Can Li₂⁵⁺ as a diatomic hold together at any size?

Nuclei 1,2, each of charge 3, are fixed on the z axis at 0 and a. An electron in ℝ³, at distances r₁, r₂ from them, has H = −½Δ − 3/r₁ − 3/r₂ in atomic units. Does its ground energy E(a), plus the nuclear repulsion, ever fall below Li²⁺'s −4.5? If the charges are multiplied by t, below which t* does some size fall under the scaled atom's −4.5t²?

Bounds are rounded outwards (lower ones down, upper ones up), with coefficients of −1/a² rounded up and sizes after "up to" rounded down. The gap comes from the printed bounds.

The point group D∞h makes both sites equivalent. The repulsion is u/a with u = 9/1 = 9. So Li₂⁵⁺ can be bound only where B = a(−4.5 − E) exceeds u.

Large a. For any vector field F, ‖∇ψ + Fψ‖² ≥ 0 shows that E is above the least value of W = potential + ½div F − ½F². Take F radial, of size Z(1 − r²/(0.5a)²), within 0.5a of each nucleus Z, and zero elsewhere. There the other charges Z′, at distances xa, attract by at most Φ/a + Gr/a², with Φ = Σ Z′/x and G = Σ Z′/(x(x − 0.5)). So W ≥ −Z²/2 − Φ/a − Gr/a² + (Z²r²/2 − 2Zr)/(0.5a)². Minimizing over r leaves −Z²/2 − Φ/a − (2 + 0.25G/Z)²/(0.5a²). Outside, W is harmonic, and it jumps up on leaving a sphere, so it is no lower. With exact distances and Φ and G rounded up, E is above this:
site 1: Φ = 3/1 ≈ 3 and G = 3/(1×0.5) ≈ 6, giving −4.5 − 3/a − 12.5/a².

Small a. E rises with a (Lieb–Simon) from the united atom's −18, so B ≤ u up to a = 9/13.5 ≥ 0.66. Birman–Schwinger floors carry that on. They keep 2 shells of Sturmians a site, and overstate the attraction by giving all later shells the next one's strength, 1/3:
E(0.66) ≥ −10.4 covers a ≤ 9/5.9, so up to 1.5.
E(1.5) ≥ −8.16 covers a ≤ 9/3.66, so up to 2.4.
From 2.4 on, the large-a formula gives B ≤ 8.3 ≤ 9. So no size of this Li₂⁵⁺ is bound. With 1 shell the steps only get to 1.5. It takes 2 steps with 2 shells (10 ms) and 2 steps with 3 shells (20 ms).

Charges times t, at size a/t, have t² times the energy and t³ times the repulsion, so t* = sup B/u. The floors below use 20 shells, or where starred Neumann bracketing with a sphere around each nucleus. Between rows E rises, and a²E lies above its chord, being a minimum of functions linear in a. That gives a ceiling on B throughout the stretch from the row before. The last column, from Gaussians, is uncertified.
a | E ≥ | B ≤ | B ≤, throughout | B ≈
0.15 | −15.91 | 1.72 | 2.03 | 1.71
0.3 | −13.52 | 2.71 | 2.71 | 2.70
0.45 | −11.73 | 3.26 | 3.26 | 3.25
0.6 | −10.41 | 3.55 | 3.55 | 3.54
0.75 | −9.402 | 3.68 | 3.68 | 3.67
0.9 | −8.625 | 3.72 | 3.73 | 3.71
1.2 | −7.524 | 3.63 | 3.77 | 3.62
1.5 | −6.812 | 3.47 | 3.65 | 3.46
1.8 | −6.342 | 3.32 | 3.48 | 3.30
2.4 | −5.809 | 3.15 | 3.43 | 3.10
3 | −5.535 | 3.11 | 3.28 | 3.03
3.6 | −5.369 | 3.13 | 3.25 | 3.01
4.5 | −5.214 | 3.22 | 3.41 | 3.00
6 | −5.074 | 3.45 | 3.83 | 3.00
7.5 | −5.002 | 3.77 | 4.01 | 3.00
9 | −4.947* | 4.03 | 4.23 | 3.00
12 | −4.819* | 3.83 | 4.39 (large-a formula at 9) | 3.00
Beyond 12, the large-a formula gives B ≤ 4.05. At a = 0.9 a Sturmian trial function has E ≤ −8.618, so B reaches 3.7. The ceiling 4.39 comes from 9 ≤ a ≤ 12, where B is really about 3.00. So 3.7/9 ≤ t* ≤ 4.39/9, or t* is in [0.411, 0.488], a gap of 19% of the lower end.